Anharmonic zero-point energy of ZnI₂

In dimensionless normal coordinates q ∈ ℝ⁴, without rotational and Coriolis terms, model ZnI₂ by H = Σωᵢ(pᵢ² + qᵢ²)/2 + V₃ + V₄ + 0.003Σqᵢ⁶, with pᵢ = −i∂ᵢ. In cm⁻¹, ω₁ = 332 (Zn–I stretch), ω₂ = 150 (Zn–I stretch), ω₃ = 66 (bend) and ω₄ = 66 (bend), and

V₃ = −19q₁²q₂ − 2.9q₂³ + 8.3(q₂q₃² + q₂q₄²),
V₄ = 0.36q₁⁴ + 0.98q₁²q₂² − 1.6(q₁²q₃² + q₁²q₄²) + 0.075q₂⁴ − 0.67(q₂²q₃² + q₂²q₄²) + 0.25(q₃⁴ + q₄⁴) + 0.5q₃²q₄².

These are the leading terms, rounded, of a fit to B3LYP/def2-TZVPP gradients, and the sextic wall is added by hand. Bound the lowest eigenvalue E. All claims are about this model, not about experiment.

Bounds, including any figure marked "at least", are rounded outwards (lower ones down, upper ones up), and the threshold for t is rounded up. Widths and percentages come from the printed numbers.

The wall is needed. Without it, the potential along q = t(0, −1, 1, 0) is 108t² − 5.4t³ − 0.345t⁴, negative beyond t = 11.6, so a wave packet moved out there has arbitrarily low energy.

The harmonic ground state has energy 307, plus ¾(0.36 + 0.075 + 0.5) + ¼(0.98 − 3.2 − 1.34 + 0.5) = −0.06375 from V₄ and 0.0225 from the wall. So E ≤ 306.95875. At second order, V₃'s mean slopes lower this by 5.55²/300 = 0.10268, and its three-quantum states by 0.24703 (0.11087 from q₁²q₂). The result, 306.60904, is no bound.

For polynomials Wᵢ(q), ‖(∂ᵢ + Wᵢ)ψ‖² ≥ 0 says that pᵢ² ≥ ∂ᵢWᵢ − Wᵢ². So E ≥ L if the potential plus Σωᵢ(∂ᵢWᵢ − Wᵢ²)/2 − L is a sum of squares. A semidefinite program finds W and Gram matrices of sizes 10, 6, 6, 2, 6, 2, 2 and 1, which are then made exact and checked. The slack is the distance from L to the best upper bound, 306.6078, relative to the 0.351 by which the harmonic state lies above that.

terms in Wᵢ | coefficients | L | slack | time
linear | 5 | 185.9 | 34400% | 200 ms
linear, and qᵢ², qᵢ³ | 10 | 282.9 | 6750% | 100 ms
any quadratic (without qᵢ³) | 12 | 240.9 | 18700% | 100 ms
cubic in qᵢ and one other mode | 28 | 306.573 | 9.9% | 100 ms
any cubic | 28 | 306.573 | 9.9% | 100 ms

Ritz's method gives E ≤ 306.856 with up to 2 quanta (15 states), 306.6083 with up to 4 quanta (70 states) and 306.6078 with up to 6 quanta (210 states). Up to 14 quanta change none of these digits.

The last certificate's largest terms are

W₁ ≈ 0.9993q₁ − 0.0462q₁q₂ − 0.0026q₁q₃² − 0.0026q₁q₄² + 0.001q₁q₂²
W₂ ≈ 0.9994q₂ − 0.0421 + 0.027q₃² + 0.027q₄² − 0.0243q₁²
W₃ ≈ 0.9981q₃ + 0.0644q₂q₃ − 0.0097q₁²q₃ − 0.0033q₂²q₃ + 0.0031q₃³
W₄ ≈ 0.9981q₄ + 0.0644q₂q₄ − 0.0097q₁²q₄ − 0.0033q₂²q₄ + 0.0031q₄³

To first order, −19q₁²q₂ calls for 2·(−19)/814 = −0.047 as the coefficient of q₁q₂ in W₁; the optimum has −0.046. The dual program is a relaxation: it minimizes the energy over moments of q that obey just these inequalities. The next table gives the fall in L when one Wᵢ alone is kept linear, and uncertified moments for linear W / cubic W / the best Ritz state.

mode | loss | ⟨q⟩ | ⟨q²⟩ | ⟨q⁴⟩
1 (332) | 45 | 0 | 0.806 / 0.502 / 0.502 | 121.64 / 0.71 / 0.76
2 (150) | 17 | −0.005 / 0.037 / 0.037 | 0.800 / 0.505 / 0.505 | 57.02 / 0.75 / 0.77
3 (66) | 0.090 | 0 | 0.916 / 0.501 / 0.501 | 78.87 / 0.76 / 0.75
4 (66) | 0.090 | 0 | 0.916 / 0.501 / 0.501 | 78.87 / 0.76 / 0.75

Of the first row's slack, the second row (one-mode terms) removes 80%, and the fourth (those and pairs of modes) 99.971%. For this model of ZnI₂, 306.573 ≤ E ≤ 306.6078, a width of 0.011% of E. The harmonic value 307 is too high by at least 0.39, and the second-order one is too high by at least 0.0012. With the wall raised from 0.003, the same methods give [306.614, 306.654] (width 0.040) at 0.009 and [306.715, 306.812] (width 0.097) at 0.03.

Gaps and ratios use the printed bounds unless stated. Intermediate decimals and uncertified values are each rounded from full precision. The final lower bound is the row 'any cubic', and needs its whole certificate, not just the terms printed.